Is the CCSD density matrix that of any state? Cyanophosphaethyne (PCCN) with C1–C2 at 2.3 Å, (8e, 8o)

The model geometry is linear, with these bond lengths in Å: C1–P 1.55; C1–C2 1.37; C2–N 1.17. From there C1–C2 is set to 2.3 Å, the pieces moving rigidly. H is the Coulomb Hamiltonian of 8 electrons in the 8 natural orbitals of a ¹A₁ CASSCF/cc-pVDZ solution, with 13 inner orbitals (9 a₁, 2 b₁, 2 b₂) kept full. This finite model is defined by its integrals in double precision, and its lower bounds say nothing about the continuum.

Orbitals (C2v labels; main atomic weights):
1 (a₁): σ(C2–N); N 2p 61%, C2 2s 30%
2 (b₁), 3 (b₂): π(C2–N); N 2p 53%, C2 2p 47%
4 (a₁): σ(C1–C2); C1 2p 34%, C2 2p 30%, C2 2s 21%
5 (a₁): σ*(C1–C2); C1 2p 34%, C2 2s 24%, C2 2p 19%
6 (b₁), 7 (b₂): π*(C2–N); C2 2p 53%, N 2p 46%
8 (a₁): σ*(C2–N); C2 2p 29%, N 2p 24%, C2 2s 19%

The determinant Φ with occupations |22220000⟩ lies at −470.6576 hartree. E is H's lowest singlet eigenvalue, in millihartree (mEh) from there, and −E will be called the correlation energy. Which positivity conditions do the CCSD moments break, and does that take the CCSD energy below E?

Energy bounds are rounded outwards (lower ones down, upper ones up), and the Hartree–Fock, MP2, CCSD and CCSD(T) energies towards E. The bounds' gaps, and the percentages that follow, come from the printed numbers.

⟨H⟩ is linear in the one- and two-electron density matrices (the moments), so its minimum under conditions that every state obeys is a lower bound, here certified in interval arithmetic. The minimizing moments are called the optimum. With annihilators a, occupations n = a†a and their total N, ⟨B†B⟩ ≥ 0 for any linear combination B of monomials aa (D), a†a† (Q) or a†a (G). For aaa (T1) or a†aa (T2), the three-electron terms cancel in ⟨B†B + BB†⟩ ≥ 0. The moments are spin-invariant, and obey the sum rules ⟨X(N − 8)⟩ = ⟨XS_z⟩ = 0 for X = 1 or a†a.

Full CI (492 ¹A₁ functions) gives a state Ψ with the leading weights |22220000⟩ 0.834, |22202000⟩ 0.080, |21120110⟩ 0.017, |20220200⟩ 0.015, |22020020⟩ 0.015, |21211100⟩ 0.0047. Ψ proves E ≤ −195.763 and is numerically exact, so a lower bound's gap to that is its own slack. MP2, CCSD (iterated from the CISD amplitudes) and CCSD(T) are floating-point values for the same H, on the restricted Hartree–Fock solution that Φ relaxes to. Its HOMO–LUMO gap is 0.48 hartree. In mEh from Φ, it lies at −0.374, MP2 at −167.265, CCSD at −192.011 and CCSD(T) at −194.098.

The CCSD moments are symmetrized matrix elements between its left (Λ) and right states. They obey the sum rules and give its energy, but since the two states differ, squares need not be positive. Like the optima, they are uncertified. In this selection, n with no arrow counts both spins, and S is an orbital's spin.
rounded mean of | Ψ | CCSD | DQG+T1+T2 | DQG
n₁ | 1.975 | 1.978 | 1.975 | 1.968
n₂, n₃ | 1.929 | 1.932 | 1.926 | 1.904
n₄ | 1.814 | 1.821 | 1.812 | 1.802
n₅ | 0.193 | 0.184 | 0.195 | 0.231
n₆, n₇ | 0.072 | 0.068 | 0.074 | 0.084
n₈ | 0.018 | 0.017 | 0.018 | 0.022
a†₅↑a†₅↓a₄↓a₄↑ | −0.277 | −0.272 | −0.277 | −0.280
a†₆↑a†₆↓a₂↓a₂↑ | −0.130 | −0.128 | −0.131 | −0.140
a†₈↑a†₈↓a₁↓a₁↑ | −0.040 | −0.040 | −0.040 | −0.057
S₂·S₆ | −0.015 | −0.014 | −0.014 | −0.013
S₂·S₃ | −0.008 | −0.008 | −0.009 | −0.013

An eigenvalue is the least value of a condition's mean square over B with coefficients of norm 1. For the CCSD moments:
condition | eigenvalue | its operator B
D | −0.00045 | 0.70 a₇↓a₆↑ − 0.70 a₇↑a₆↓ + …
Q | −0.00056 | 0.54 a†₄↑a†₄↓ − 0.54 a†₂↑a†₂↓ − 0.54 a†₃↑a†₃↓ − 0.22 a†₁↑a†₄↓ + 0.22 a†₁↓a†₄↑ + …
G | −0.00073 | 0.40 a†₂↑a₆↑ − 0.40 a†₂↓a₆↓ + 0.40 a†₃↑a₇↑ − 0.40 a†₃↓a₇↓ + 0.37 a†₄↑a₅↑ + …
T1 | −0.00005 | 0.76 a₅↑a₄↓a₄↑ + 0.44 a₈↑a₄↓a₄↑ − 0.22 a₈↑a₄↓a₁↑ + 0.21 a₈↑a₄↑a₁↓ + 0.20 a₅↑a₄↑a₁↓ + …
T2 | −0.0013 | 0.48 n₅↓a₅↑ + 0.31 a†₅↓a₄↓a₄↑ − 0.30 n₄↓a₅↑ − 0.29 n₄↑a₅↑ + 0.20 n₆↓a₅↑ + …

CCSD violates D, for example on orbitals 2, 3 [π(C2–N)] and 6, 7 [π*(C2–N)]. Take B₁ = a₃↓a₂↑, B₂ = a₃↑a₂↓ and B₃ = a₇↓a₆↑.
rounded mean of | Ψ | CCSD
B₁†B₁ = n₂↑n₃↓ | 0.93826 | 0.93955
B₂†B₂ = n₂↓n₃↑ | 0.93826 | 0.93955
B₃†B₃ = n₆↑n₇↓ | 0.00953 | 0.00755
B₁†B₂ = a†₂↑a†₃↓a₃↑a₂↓ | −0.00531 | −0.00566
B₁†B₃ = a†₂↑a†₃↓a₇↓a₆↑ | −0.08083 | −0.07825
B₂†B₃ = a†₂↓a†₃↑a₇↓a₆↑ | 0.03407 | 0.03540
For B = 2B₁ − B₂ + 23B₃, the last column gives ⟨B†B⟩ = 4×0.93955 + 0.93955 + 529×0.00755 + 4×0.00566 − 92×0.07825 − 46×0.03540 = −0.11306, against 0.75033 in Ψ.

CCSD violates Q, for example on orbitals 2, 3 [π(C2–N)] and 6, 7 [π*(C2–N)]. Take B₁ = a†₆↑a†₇↓, B₂ = a†₆↓a†₇↑ and B₃ = a†₂↑a†₃↓.
rounded mean of | Ψ | CCSD
B₁†B₁ = (1−n₆↑)(1−n₇↓) = 1 − n₆↑ − n₇↓ + n₆↑n₇↓ | 0.93785 | 0.93933
B₂†B₂ = (1−n₆↓)(1−n₇↑) = 1 − n₆↓ − n₇↑ + n₆↓n₇↑ | 0.93785 | 0.93933
B₃†B₃ = (1−n₂↑)(1−n₃↓) = 1 − n₂↑ − n₃↓ + n₂↑n₃↓ | 0.00952 | 0.00755
B₁†B₂ = a₇↓a₆↑a†₆↓a†₇↑ = a†₆↓a†₇↑a₇↓a₆↑ | −0.00531 | −0.00566
B₁†B₃ = a₇↓a₆↑a†₂↑a†₃↓ = a†₂↑a†₃↓a₇↓a₆↑ | −0.08083 | −0.07825
B₂†B₃ = a₇↑a₆↓a†₂↑a†₃↓ = a†₂↑a†₃↓a₇↑a₆↓ | 0.03407 | 0.03540
For B = 2B₁ − B₂ + 23B₃, the last column gives ⟨B†B⟩ = 4×0.93933 + 0.93933 + 529×0.00755 + 4×0.00566 − 92×0.07825 − 46×0.03540 = −0.11416, against 0.74299 in Ψ.

CCSD violates G, for example on orbitals 2, 3 [π(C2–N)] and 6, 7 [π*(C2–N)]. Take B₁ = a†₆↑a₃↓, B₂ = a†₇↑a₂↓ and B₃ = a†₂↑a₇↓.
rounded mean of | Ψ | CCSD
B₁†B₁ = n₃↓(1−n₆↑) = n₃↓ − n₃↓n₆↑ | 0.93714 | 0.93840
B₂†B₂ = n₂↓(1−n₇↑) = n₂↓ − n₂↓n₇↑ | 0.93714 | 0.93840
B₃†B₃ = (1−n₂↑)n₇↓ = n₇↓ − n₂↑n₇↓ | 0.00861 | 0.00651
B₁†B₂ = a†₃↓a₆↑a†₇↑a₂↓ = −a†₃↓a†₇↑a₆↑a₂↓ | 0.00234 | 0.00240
B₁†B₃ = a†₃↓a₆↑a†₂↑a₇↓ = −a†₂↑a†₃↓a₇↓a₆↑ | 0.08083 | 0.07825
B₂†B₃ = a†₂↓a₇↑a†₂↑a₇↓ = −a†₂↑a†₂↓a₇↓a₇↑ | 0.01484 | 0.01481
For B = 4B₁ + B₂ − 45B₃, the last column gives ⟨B†B⟩ = 16×0.93840 + 0.93840 + 2025×0.00651 + 8×0.00240 − 360×0.07825 − 90×0.01481 = −0.34815, against 2.95095 in Ψ.

The lower bounds L are:
conditions | L | gap over −E | seconds
DQ | −1142.964 | 484% | 0.1
DQG | −216.769 | 11% | 0.2
DQG+T1 | −204.262 | 4.3% | 0.4
DQG+T1+T2 | −197.256 | 0.76% | 2.4
Each comes with an identity ⟨H⟩ − L = a sum of squares, which holds for any moments that obey the sum rules. Split by condition, the certificates found give, in mEh:
certificate | moments | D | Q | G | T1 | T2 | rounding | ⟨H⟩ − L
DQ | Ψ | 444.652 | 502.548 | – | – | – | 0.001 | 947.201
DQ | CCSD | 444.544 | 506.409 | – | – | – | 0.000 | 950.953
DQG | Ψ | 3.257 | 2.080 | 15.669 | – | – | 0.000 | 21.006
DQG | CCSD | 3.270 | 1.892 | 19.596 | – | – | 0.000 | 24.758
DQG+T1 | Ψ | 0.437 | 0.191 | 3.988 | 3.882 | – | 0.001 | 8.499
DQG+T1 | CCSD | 0.158 | 0.181 | 7.872 | 4.040 | – | 0.000 | 12.251
DQG+T1+T2 | Ψ | 0.018 | 0.040 | 0.571 | 0.031 | 0.833 | 0.000 | 1.493
DQG+T1+T2 | CCSD | 0.063 | 0.017 | 2.772 | 0.072 | 2.320 | 0.001 | 5.245

CCSD is at least 3.752 mEh above E (about 1.9% of −E), although no state has its moments. CCSD(T) is at least 1.665 mEh above E (about 0.85% of −E). MP2 is at least 28.498 mEh above E (about 15% of −E).